Hydrogen at the focus of a hard half spheroid

Let r₁ and r₂ be the distances from z = −1 and z = 1 on the axis. An electron is kept to r₁ + r₂ < 3 and z > 0, with ψ = 0 on the boundary and H = −½∇² − 1/r₂, in atomic units. Enclose E, the lowest level with L_z = 2, in the 3D continuum.

Bounds are rounded outwards (lower ones down, upper ones up), as are the least and greatest ratios before they are added. Gaps come from the printed numbers.

Removing the wall gives E ≥ −1/18. The ball of radius 0.5 about the nucleus fits inside, so a local-energy bound in it gives E ≤ 63.17. The ball of radius 1.5 contains the cavity, so a local-energy bound in it gives E ≥ 6.28481.

With ξ, η = (r₁ ± r₂)/2 and ψ = (x + iy)² f(ξ)g(η), 2r₁r₂(H − ε)ψ/ψ = α(ξ) + β(η), where
  αf = (1 − ξ²)f″ − 6ξf′ − (2εξ² + 2ξ)f,
  βg = (η² − 1)g″ + 6ηg′ + (2εη² − 2η)g.
For positive f and g that vanish at the wall, min α + min β ≥ 0 proves E ≥ ε, and max α + max β ≤ 0 proves E ≤ ε, since (H − ε)ψ/ψ then has one sign (Barta). Put ξ = 1 + ½t in f and η = 1 − t in g, with derivatives in t from now on. When a quotient's numerator and denominator are expanded in t^j(1 − t)^(n − j), it is a weighted mean of the ratios of their coefficients.

At ε = 14:
  αf = −(4t + t²)f″ − (12 + 6t)f′ − (30 + 29t + 7t²)f, and a finite α needs f″(1) = −(18/5)f′(1),
  f = (1 − t)(16 − 11t − 2t² + 2t³) = 16 − 27t + 9t² + 4t³ − 2t⁴,
  α = (−156 + 64t + 99t² + 3t³ − 44t⁴ − 14t⁵)/(16 − 11t − 2t² + 2t³),
  with ratios −156/16 ≈ −9.750, −716/69 ≈ −10.377, −1205/114 ≈ −10.570, −876/90 ≈ −9.733, −265/34 ≈ −7.794, −48/5 ≈ −9.600.
  βg = −(2t − t²)g″ − (6 − 6t)g′ + (26 − 54t + 28t²)g, and a finite β needs g″(1) = 0,
  g = (1 − t)(1 + 2t + 2t² − 2t³) = 1 + t − 4t³ + 2t⁴,
  β = (20 − 2t + 92t² − 176t³ + 164t⁴ − 56t⁵)/(1 + 2t + 2t² − 2t³),
  with ratios 20/1 ≈ 20.000, 98/7 ≈ 14.000, 284/20 ≈ 14.200, 288/26 ≈ 11.077, 180/15 ≈ 12.000, 42/3 ≈ 14.000.
Since −10.58 + 11.07 > 0, E ≥ 14.

At ε = 15.6:
  αf = −(4t + t²)f″ − (12 + 6t)f′ − (33.2 + 32.2t + 7.8t²)f,
  f = (1 − t)(15 − 7t − 8t² + 6t³ − t⁴) = 15 − 22t − t² + 14t³ − 7t⁴ + t⁵,
  α = (−234 + 177.4t − 24t² + 51t³ − 47.6t⁴ − 14.6t⁵ + 7.8t⁶)/(15 − 7t − 8t² + 6t³ − t⁴),
  with ratios −234/15 ≈ −15.600, −1226.6/83 ≈ −14.778, −2647/182 ≈ −14.544, −2951/204 ≈ −14.466, −1774.6/124 ≈ −14.311, −569.8/39 ≈ −14.610, −84/5 ≈ −16.800.
  βg = −(2t − t²)g″ − (6 − 6t)g′ + (29.2 − 60.4t + 31.2t²)g,
  g = (1 − t)(1 + 4t + 3t² + t³ − 7t⁴ + 3t⁵) = 1 + 3t − t² − 2t³ − 8t⁴ + 10t⁵ − 3t⁶,
  β = (11.2 + 72.4t − 60.8t² + 370.8t³ − 761.2t⁴ + 739.6t⁵ − 399.6t⁶ + 93.6t⁷)/(1 + 4t + 3t² + t³ − 7t⁴ + 3t⁵),
  with ratios 11.2/1 ≈ 11.200, 150.8/11 ≈ 13.709, 608.8/48 ≈ 12.683, 1544.8/111 ≈ 13.917, 1954/142 ≈ 13.761, 1394/99 ≈ 14.081, 488/35 ≈ 13.943, 66/5 ≈ 13.200.
Since −14.31 + 14.09 < 0, E ≤ 15.6.

Polynomials fitted to flatten α and β do better, and are checked exactly. Numerical solutions guide the fits and each ε. The ranges are taken at ε ≈ E, and gaps are relative to the rise 15.3 above the free level. Degree 2 gave no enclosure.
degree | range of α | range of β | lower | upper | relative gap | seconds
3 | 5.4 | 7.5 | 13.2 | 23.2 | 0.65 | 0.3
4 | 1.1 | 1.6 | 14.8 | 16.1 | 0.085 | 0.1
6 | 0.013 | 0.028 | 15.197 | 15.214 | 0.0011 | 0.1
8 | 8.7e-5 | 6.3e-4 | 15.20528 | 15.20558 | 2.0e-5 | 0.2
11 | 1.2e-9 | 2.4e-6 | 15.20543237 | 15.20543333 | 6.3e-8 | 0.2
15 | 2.0e-13 | 8.3e-9 | 15.2054328503 | 15.2054328537 | 2.2e-10 | 0.2
α and β approach the separation constants −13.52 and 13.52 (uncertified).

Varying the wall's ξ:
wall's ξ | lower | upper
1.35 | 22.563676 | 22.563677
1.5 | 15.205432 | 15.205433
1.7 | 10.186482 | 10.186483
1.9 | 7.388549 | 7.388550